Casimir bounds for Mn₁₄ as a 14-site fragment of the honeycomb lattice

All 14 sites are Mn³⁺ (s = 2). H = Σ J Sᵢ·Sⱼ over 15 bonds (model values, cm⁻¹):
J = 12 on 1–3, 2–3, 2–4, 3–5, 4–7, 5–6, 5–8, 7–8, 7–9, 8–10, 9–12, 10–11, 10–13, 12–13, 13–14
Bound E₀, the lowest of its 6.1×10⁹ energies, by splitting H into solvable pieces.

Bounds are rounded outwards (lower ones down, upper ones up). Gaps, the slack and its shares come from the printed numbers.

If H is a sum of pieces, E₀ is at least the sum of their lowest eigenvalues. S(A) sums the spins on the sites A, so S(A)² = Σ s(s+1) + 2Σ Sᵢ·Sⱼ. Two such spins of sizes a and b, coupled to c (written a ⊗ b → c), have S(A)·S(B) = [c(c+1) − a(a+1) − b(b+1)]/2. Images are under (1 14)(2 12)(3 13)(4 9)(5 10)(6 11).

Minimizing each bond, E₀ ≥ −15×12×2×(2 + 1) = −1080. That would need S₃·S(1,2,5) = −3×6 = −18, below its minimum −14.

A star is a site with some of its neighbours. A linear program shares the couplings among stars:
  12 S₈·S(5,7,10) ≥ −12×2×(6 + 1) = −168
  12 S₃·S(1,2) ≥ −12×2×(4 + 1) = −120; likewise S₁₃·S(12,14)
  12 S₄·S(2,7) ≥ −12×2×(4 + 1) = −120; likewise S₉·S(7,12)
  12 S₅·S(3,6) ≥ −12×2×(4 + 1) = −120; likewise S₁₀·S(11,13)
So E₀ ≥ −168 − 2×120 − 2×120 − 2×120 = −888.

Any state's mean energy bounds E₀ from above. A collinear state with 3, 4, 6, 8, 9, 11, 13 down satisfies every bond and gives −15×48 = −720. In a coupled state Sᵢ acts as gᵢS(A) (projection theorem), with g = 1 at first. Joining A to B adds the energy K times the product S(A)·S(B), where K = Σ J gᵢgⱼ over the bonds between them:
  Align S(1,2,5) to 6: g = 1/3.
  Align S(4,8,9) to 6: g = 1/3.
  Align S(6,11) to 4: g = 1/2.
  Align S(10,12,14) to 6: g = 1/3.
  S(4,8,9) with S₇, 6 ⊗ 2 → 4: product (20 − 42 − 6)/2 = −14, K = 3×12×(1/3) = 12, energy −168; g scales by (42 − 14)/20 = 7/5 and −2/5.
  S(4,7,8,9) with S(6,11), 4 ⊗ 4 → 8: product (72 − 20 − 20)/2 = 16, K = 0, energy 0; g scales by 1/2 and 1/2.
  S(10,12,14) with S₁₃, 6 ⊗ 2 → 4: product (20 − 42 − 6)/2 = −14, K = 3×12×(1/3) = 12, energy −168; g scales by (42 − 14)/20 = 7/5 and −2/5.
  S(4,6,7,8,9,11) with S(10,12,13,14), 8 ⊗ 4 → 4: product (20 − 72 − 20)/2 = −36, K = 2×12×(7/30)×(7/15) + 12×(1/4)×(7/15) = 301/75, energy −144.48; g scales by (72 − 36)/20 = 9/5 and −4/5.
  S₃ with S(4,6…14), 2 ⊗ 4 → 6: product (42 − 6 − 20)/2 = 8, K = 0, energy 0; g scales by (6 + 8)/42 = 1/3 and 2/3.
  S(1,2,5) with S(3,4,6…14), 6 ⊗ 6 → 0: product (0 − 42 − 42)/2 = −42, K = 3×12×(1/3)×(1/3) + 2×12×(7/25)×(1/3) + 12×(3/10)×(1/3) = 7.44, energy −312.48.
So E₀ ≤ −2×168 − 144.48 − 312.48 = −792.96, with S = 0.

method | certified E₀ | relative gap to −829.63
15 bonds | ≥ −1080.00 | 30%
+ 28 stars | ≥ −888.00 | 7.0%
+ mixtures of S(A)², S(B)², S(A)·S(B) on pairs, ≤ 6 connected sites, stars or bicliques (0.3 s) | ≥ −888.00 | 7.0%
SDP, ⟨O†O⟩ ≥ 0 for O linear in the spins (49 moments, <0.1 s) | ≥ −1080.01 | 30%
SDP, O quadratic (2177 moments, 5 s) | ≥ −832.15 | 0.30%
collinear | ≤ −720.00 | 13%
coupled | ≤ −792.96 | 4.4%
matrix-product state (80 multiplets kept, S = 0, 2 s) | ≤ −829.63 | 0

Uncertified ⟨Sᵢ·Sⱼ⟩, averaged over images, in the matrix-product state (coupled state in brackets): −4.94 (−4.67) on 1–3, −4.47 (−4.67) on 2–3, −4.94 (−3.92) on 2–4, −4.21 (−4.67) on 3–5, −4.51 (−4.67) on 4–7, −4.97 (−4.20) on 5–6, −4.33 (−3.92) on 5–8, −4.40 (−4.67) on 7–8. The last split's slack, −829.63 + 888 = 58.37, divides among its pieces by how far their means in that state (from unrounded correlations) exceed their minima:
piece | mean | minimum | share with images
12 S₅·S(3,6) | −110.1 | −120 | 34%
12 S₃·S(1,2) | −112.9 | −120 | 24%
12 S₄·S(2,7) | −113.4 | −120 | 23%
12 S₈·S(5,7,10) | −156.7 | −168 | 19%